The spin of three strongly repelling electrons on a ring of 7 sites

The seven sites have one orbital each, and the seven bonds are 1–2–…–7 and 1–7. The Hamiltonian is H = −t Σ hᵢⱼ + U Σ nᵢ↑nᵢ↓, where hᵢⱼ = Σσ (c†ᵢσ cⱼσ + h.c.) hops along a bond. Here t = 1, so energies are in units of t.

This finite Hubbard model holds three electrons, and E(S) is its lowest energy with total spin S. Which spin does the ground state have at large U, and from which U on can that be proved?

Each U that suffices for the proof is rounded up, and any U up to which a trial state wins is rounded down. Ratios come from the printed numbers.

The one-electron levels are −2, −1.2470 (twice), 0.4450 (twice) and 1.8019 (twice). The fully polarized state fills the lowest three, for an energy of −4.4940 at any U. Let T be the hopping, P project on states with no doubly occupied site, and Q = 1 − P. At U = ∞ only PTP is left.

S | multiplets in P | in Q | lowest of T | lowest of PTP
1/2 | 70 | 42 | −5.2470 | −4.2943
3/2 | 35 | 0 | −4.4940 | −4.4940

The quartet wins at U = ∞, and since that state feels no repulsion, its energy E* ≈ −4.4940 is an upper bound at every U. For another spin, let γ be the height of PTP above E*, and κ the depth of T below E*, so that Q(H − E*)Q ≥ U − κ. With B = QTP, the Schur complement shows that this spin lies above E* once U > κ + ‖B(PTP − E*)⁻¹B†‖, and more crudely once U > κ + ‖B‖²/γ. For S = 1/2 the crude value is about 0.7530 + 8.35/0.1997. Keeping all of QHQ gives the exact U at which the spin passes E*. Each value is rounded up and verified (0.07 s in all), and covers every larger U.

S | κ | γ | ‖B‖² | U that suffices: crude | with the resolvent | with all of QHQ
1/2 | 0.7530 | 0.1997 | 8.35 | 42.6 | 12.4 | 8.74

So the ground state is a quartet for every U ≥ 8.74. The crude test asks for 4.9 times that, and the resolvent for 1.42 times. A trial state with S = 1/2 beats E* at U = 8.73 and below. Uncertified values of E(S) − E*, for the spins that depend on U, are:

U | S = 1/2
0.5 | −0.623
1 | −0.516
2 | −0.357
5 | −0.116
10 | 0.023
20 | 0.107

Other electron numbers N < 7 go the same way. Near ties at U = ∞ are left undecided. Each other spin listed has no states in Q, and so stays above E* at every U.

N | E* | other S | κ | γ
2 | −3.6039 (S = 0) | 1 | −0.3569 | 0.3569
4 | −4.494 (S = 0 or 1, within 0.01) | – | – | –
5 | −3.604 (S = 1/2 or 5/2, within 0.01) | – | – | –
6 | −2.000 (S = 0, 1 or 2, within 0.01) | – | – | –